A sum of squares for the Ising model in a tilted field on a star with three arms

Each site has a spin ½ with Pauli matrices X, Y, Z, and a string is a product of these. Enclose the lowest eigenvalue E₀ of
  (a) H = 4Z₁Z₂ + 4Z₁Z₃ + 4Z₁Z₄ − X₁ − X₂ − X₃ − X₄ − Z₁ − Z₂ − Z₃ − Z₄
  (b) H = −Z₁Z₂ − Z₁Z₃ − Z₁Z₄ − X₁ − X₂ − X₃ − X₄ − 2Z₁ − 2Z₂ − 2Z₃ − 2Z₄
  (c) H = −3Z₁Z₂ − 3Z₁Z₃ − 3Z₁Z₄ − 2X₁ − 2X₂ − 2X₃ − 2X₄ − 2Z₁ − 2Z₂ − 2Z₃ − 2Z₄

Bounds are rounded outwards (lower ones down, upper ones up). Unless stated otherwise, percentages come from the rounded numbers as printed.

(a) Giving each term its own lowest eigenvalue, E₀ ≥ −20. The aim is to write the energy as a constant plus squares A†A, whose means cannot be negative. H is unchanged by the site permutations (2 3 4) and (2 3). Average the ground state over the group that these generate, and write ≃ between operators that then have equal means. Then H ≃ 12Z₁Z₂ − X₁ − 3X₂ − Z₁ − 3Z₂. In A†A, two strings with real coefficients leave a cross term only if they commute, and a relative factor i reverses that. Take
  A₁ = 3X₁ − X₃ − 3iY₁Z₃ + 2iZ₁Y₃
    A₁†A₁ = 23 − 18X₁X₃ + 22Z₁Z₃ + 18Y₁Y₃ ≃ 23 − 18X₁X₂ + 22Z₁Z₂ + 18Y₁Y₂
  A₂ = 12 + 10Z₁Z₂ − X₁ − 3X₂ − 2Z₂ + 2iY₃ + 3iZ₁Y₃
    A₂†A₂ = 271 + 240Z₁Z₂ − 24X₁ − 72X₂ − 48Z₂ − 28Z₁ + 6X₁X₂ + 4X₁Z₂ − 6Y₁Y₃ ≃ 271 + 240Z₁Z₂ − 24X₁ − 72X₂ − 48Z₂ − 28Z₁ + 6X₁X₂ + 4X₁Z₂ − 6Y₁Y₂
Let W = A₁†A₁ + 3A₂†A₂, and compare it with the energy term by term:
operator | coefficient in W | in 72H
Z₁Z₂ | 22 + 3·240 = 742 | 864
X₁ | 3·(−24) = −72 | −72
X₂ | 3·(−72) = −216 | −216
Z₁ | 3·(−28) = −84 | −72
Z₂ | 3·(−48) = −144 | −216
X₁X₂ | −18 + 3·6 = 0 | 0
Y₁Y₂ | 18 + 3·(−6) = 0 | 0
X₁Z₂ | 3·4 = 12 | 0
1 | 23 + 3·271 = 836 | 0
So 72H ≃ W − 836 + 122Z₁Z₂ + 12Z₁ − 72Z₂ − 12X₁Z₂. As ⟨W⟩ ≥ 0 and no string's mean exceeds 1 in size, E₀ ≥ (−836 − 122 − 12 − 72 − 12)/72 = −527/36 ≥ −14.6389.

For an upper bound, take these blocks side by side (unnormalized, with Z = 1 on ↑):
  7|↓↑↑⟩ + |↓↑↓⟩ + |↓↓↑⟩ on sites 1, 2 and 4, with ⟨X₁⟩ = 0, ⟨Z₁⟩ = −1, ⟨X₂⟩ = ⟨X₄⟩ = 14/51, ⟨Z₂⟩ = ⟨Z₄⟩ = 49/51, ⟨Z₁Z₂⟩ = ⟨Z₁Z₄⟩ = −49/51
  7|↑⟩ + |↓⟩ on site 3, with ⟨X₃⟩ = 7/25, ⟨Z₃⟩ = 24/25
A term's mean is the product of its parts' means in the blocks. This gives ⟨H⟩ = 4·(−49/51) + 4·(−1)·(24/25) + 4·(−49/51) − 14/51 − 7/25 − 14/51 + 1 − 49/51 − 24/25 − 49/51 ≤ −14.2368.

Hence −14.6389 ≤ E₀ ≤ −14.2368, a gap of 2.8% of the trial energy's depth below the spectrum's mean (at 0). Numerically (uncertified) E₀ ≈ −14.3445, so the lower bound has 73% of the slack. Of the unrounded lower bound's slack in the ground state, in shares rounded to add up, the squares in turn hold 6%, 22%, and the leftover terms 72%.

(b) Term by term, E₀ ≥ −15. Average as before. Then H ≃ −3Z₁Z₂ − X₁ − 3X₂ − 2Z₁ − 6Z₂. Take
  A₁ = 1 − 4X₁ − 4iY₁
    A₁†A₁ = 33 − 8X₁ − 32Z₁
  A₂ = 3 − Z₁Z₂ − X₂ − 2Z₂
    A₂² = 15 − 6Z₁Z₂ − 6X₂ − 12Z₂ + 4Z₁
Let W = A₁†A₁ + 4A₂²:
operator | in W | in 8H
Z₁Z₂ | 4·(−6) = −24 | −24
X₁ | −8 | −8
X₂ | 4·(−6) = −24 | −24
Z₁ | −32 + 4·4 = −16 | −16
Z₂ | 4·(−12) = −48 | −48
1 | 33 + 4·15 = 93 | 0
So 8H ≃ W − 93. As ⟨W⟩ ≥ 0, E₀ ≥ −93/8 = −11.625.

For an upper bound, take these blocks side by side:
  7|↑↑⟩ + |↑↓⟩ + |↓↑⟩ on sites 1 and 3, with ⟨X₁⟩ = ⟨X₃⟩ = 14/51, ⟨Z₁⟩ = ⟨Z₃⟩ = 49/51, ⟨Z₁Z₃⟩ = 47/51
  6|↑⟩ + |↓⟩ on site 2, with ⟨X₂⟩ = 12/37, ⟨Z₂⟩ = 35/37
  6|↑⟩ + |↓⟩ on site 4, with ⟨X₄⟩ = 12/37, ⟨Z₄⟩ = 35/37
This gives ⟨H⟩ = −(49/51)·(35/37) − 47/51 − (49/51)·(35/37) − 14/51 − 12/37 − 14/51 − 12/37 − 2·(49/51) − 2·(35/37) − 2·(49/51) − 2·(35/37) ≤ −11.5638.

Hence −11.625 ≤ E₀ ≤ −11.5638, a gap of 0.53% of the trial energy's depth below the spectrum's mean (at 0). Numerically E₀ ≈ −11.5900, so the lower bound has 57% of the slack. The squares hold 17%, 83%.

(c) Term by term, E₀ ≥ −25. Average as before. Then H ≃ −9Z₁Z₂ − 2X₁ − 6X₂ − 2Z₁ − 6Z₂. Take
  A₁ = 2 − 10Z₁ + 9Z₃ + 2iY₁ − 3iY₃
    A₁†A₁ = 198 − 40Z₁ + 36Z₃ − 180Z₁Z₃ − 40X₁ − 54X₃ − 12Y₁Y₃ ≃ 198 − 40Z₁ + 36Z₂ − 180Z₁Z₂ − 40X₁ − 54X₂ − 12Y₁Y₂
  A₂ = 9 − 11Z₂ + 2iY₁ + 4iY₂ − 2iY₁Z₂
    A₂†A₂ = 226 − 206Z₂ − 88X₂ + 16Y₁Y₂
Let W = 4A₁†A₁ + 3A₂†A₂:
operator | in W | in 80H
Z₁Z₂ | 4·(−180) = −720 | −720
X₁ | 4·(−40) = −160 | −160
X₂ | 4·(−54) + 3·(−88) = −480 | −480
Z₁ | 4·(−40) = −160 | −160
Z₂ | 4·36 + 3·(−206) = −474 | −480
Y₁Y₂ | 4·(−12) + 3·16 = 0 | 0
1 | 4·198 + 3·226 = 1470 | 0
So 80H ≃ W − 1470 − 6Z₂. Thus E₀ ≥ (−1470 − 6)/80 = −18.45.

For an upper bound, take these blocks side by side:
  7|↑⟩ + |↓⟩ on site 1, with ⟨X₁⟩ = 7/25, ⟨Z₁⟩ = 24/25
  5|↑⟩ + |↓⟩ on site 2, with ⟨X₂⟩ = 5/13, ⟨Z₂⟩ = 12/13
  5|↑⟩ + |↓⟩ on site 3, with ⟨X₃⟩ = 5/13, ⟨Z₃⟩ = 12/13
  5|↑⟩ + |↓⟩ on site 4, with ⟨X₄⟩ = 5/13, ⟨Z₄⟩ = 12/13
This gives ⟨H⟩ = −3·(24/25)·(12/13) − 3·(24/25)·(12/13) − 3·(24/25)·(12/13) − 2·(7/25) − 2·(5/13) − 2·(5/13) − 2·(5/13) − 2·(24/25) − 2·(12/13) − 2·(12/13) − 2·(12/13) = −5948/325 ≤ −18.3015.

Hence −18.45 ≤ E₀ ≤ −18.3015, a gap of 0.81% of the trial energy's depth below the spectrum's mean (at 0). Numerically E₀ ≈ −18.3542, so the lower bound has 65% of the slack. The squares hold 27%, 67%, and the leftover terms 6%.